Free energy of a spin-3/2 Heisenberg cluster of six sites

Quantum spins a, b, c, d, e, f of size 3/2 have H = ΣJ S·S′ = a·b + a·d + a·e + b·c + b·e + c·d + c·e + d·e + e·f. With ħ and Boltzmann's constant 1, bound F = −T ln Z at T = 5.

Bounds are rounded outwards (lower ones down, upper ones up), and the gaps between them come from the printed numbers.

There are 4⁶ = 4096 states. With X = S(S + 1) = 15/4, the means mₙ of Hⁿ over them are m₁ = 0, m₂ = ΣJ²XX′/3 = (9×(15/4)²)/3 = 675/16 and, with four triangles, abe, ade, bce and cde, m₃ = (2/3)ΣΠ(JX) − ΣJ³XX′/6 = (2/3)(4×3375/64) − (2025/16)/6 = 3825/32. Exact integer traces give the next ones as 1417245/256, 10699725/256, 4874093535/4096.

Adding angular momenta, (a·b + a·e + b·e) ≥ −21/4, a·d ≥ −15/4, b·c ≥ −15/4, (c·d + c·e + d·e) ≥ −21/4 and e·f ≥ −15/4, so H ≥ −87/4. Parallel spins give the ceiling 81/4.

Z/4096 is the mean over the spectrum of φ(x) = exp(−(1/5)x), whose derivatives alternate in sign. A Gauss, Radau or Lobatto rule replaces the spectrum by a few weighted nodes with the same first K moments. It fixes none, one or both of those two ends as nodes, and the others are the roots of an orthogonal polynomial. By Hermite's remainder it overestimates Z if it has a node at −87/4, and otherwise underestimates it.
K = 2: Radau gives (75/916) φ(−87/4) + (841/916) φ(225/116) ≈ 6.344 + 0.623, so F ≥ −51.295.
   Radau gives (243/268) φ(−25/12) + (25/268) φ(81/4) ≈ 1.375 + 0.002, so F ≤ −43.188.
K = 3: Lobatto gives 0.03678 φ(−87/4) + 0.9032 φ(−325/708) + 0.05998 φ(81/4) ≈ 2.850 + 0.990 + 0.001, so F ≥ −48.318.
   Gauss, from the roots of 48x² − 136x − 2025, gives 0.60655 φ(−5.2312) + 0.3934 φ(8.065) ≈ 1.7268 + 0.0784, so F ≤ −44.542.
K = 4: Radau, from the roots of 118200x² − 757778x − 4166325, gives 0.012021 φ(−87/4) + 0.70930 φ(−3.5416) + 0.2787 φ(9.953) ≈ 0.9314 + 1.4403 + 0.0381, so F ≥ −45.987.
   Radau, from the roots of 360x² + 882x − 11225, gives 0.42826 φ(−6.942) + 0.54605 φ(4.492) + 0.025687 φ(81/4) ≈ 1.717 + 0.222 + 0.0004, so F ≤ −44.900.
K = 5: Lobatto, from the roots of x² − 0.661251x − 32.6087, gives 0.005357 φ(−87/4) + 0.54023 φ(−5.3893) + 0.4348 φ(6.051) + 0.01962 φ(81/4) ≈ 0.4151 + 1.5874 + 0.1296 + 0.0003, so F ≥ −45.376.
   Gauss, from the roots of x³ − 6.1643x² − 113.76x + 140.52, gives 0.26251 φ(−8.7233) + 0.6240 φ(1.175) + 0.1135 φ(13.71) ≈ 1.503 + 0.493 + 0.007, so F ≤ −45.062.
K = 6: Radau, from the roots of x³ − 10.51x² − 85.90x + 293.7, gives 0.002302 φ(−87/4) + 0.3697 φ(−7.173) + 0.5475 φ(2.740) + 0.08045 φ(14.94) ≈ 0.178 + 1.552 + 0.317 + 0.004, so F ≥ −45.181.
   Radau, from the roots of x³ + 1.8657x² − 94.087x − 109.85, gives 0.162852 φ(−10.1026) + 0.60229 φ(−1.1575) + 0.2223 φ(9.394) + 0.01253 φ(81/4) ≈ 1.2283 + 0.7592 + 0.0340 + 0.0002, so F ≤ −45.108.

Twenty traces took 11 s. Gaps are relative to −T ln 4096 − F, which is 3.54 at the last row's midpoint, and K = 11 is skipped.
K | F ≥ | F ≤ | gap
6 | −45.181 | −45.108 | 2.1%
7 | −45.137 | −45.120 | 0.48%
8 | −45.1273 | −45.1241 | 0.090%
9 | −45.12526 | −45.12471 | 0.016%
10 | −45.124936 | −45.124844 | 0.0026%
12 | −45.1248689 | −45.1248669 | 5.6×10⁻⁵%
For the lower bound at K = 6, the bond-by-bond floor −135/4 gives −45.303, and the floor −16.26 from a certified diagonalization gives −45.150.

The susceptibility has χT = tr M²e^(−H/T)/Z, with M = ΣSᶻ. The same rules bound that trace, on the spectrum weighted by M², and it is divided by the opposite bound on Z. The mean of M² over all states is ΣX/3 = 15/2, that of M²H is (2/9)ΣJXX′ = 225/8, and higher powers of H give 15175/32, 642165/128, 44653975/512, 2658321345/2048. With K = 12:
T | F ≥ | F ≤ | χT ≥ | χT ≤
20 | −167.362 | −167.361 | 6.277 | 6.278
10 | −85.101 | −85.100 | 5.366 | 5.367
5 | −45.125 | −45.124 | 4.154 | 4.155
5/2 | −26.900 | −26.897 | 2.884 | 2.891
5/4 | −20.17 | −19.73 | 1.28 | 3.18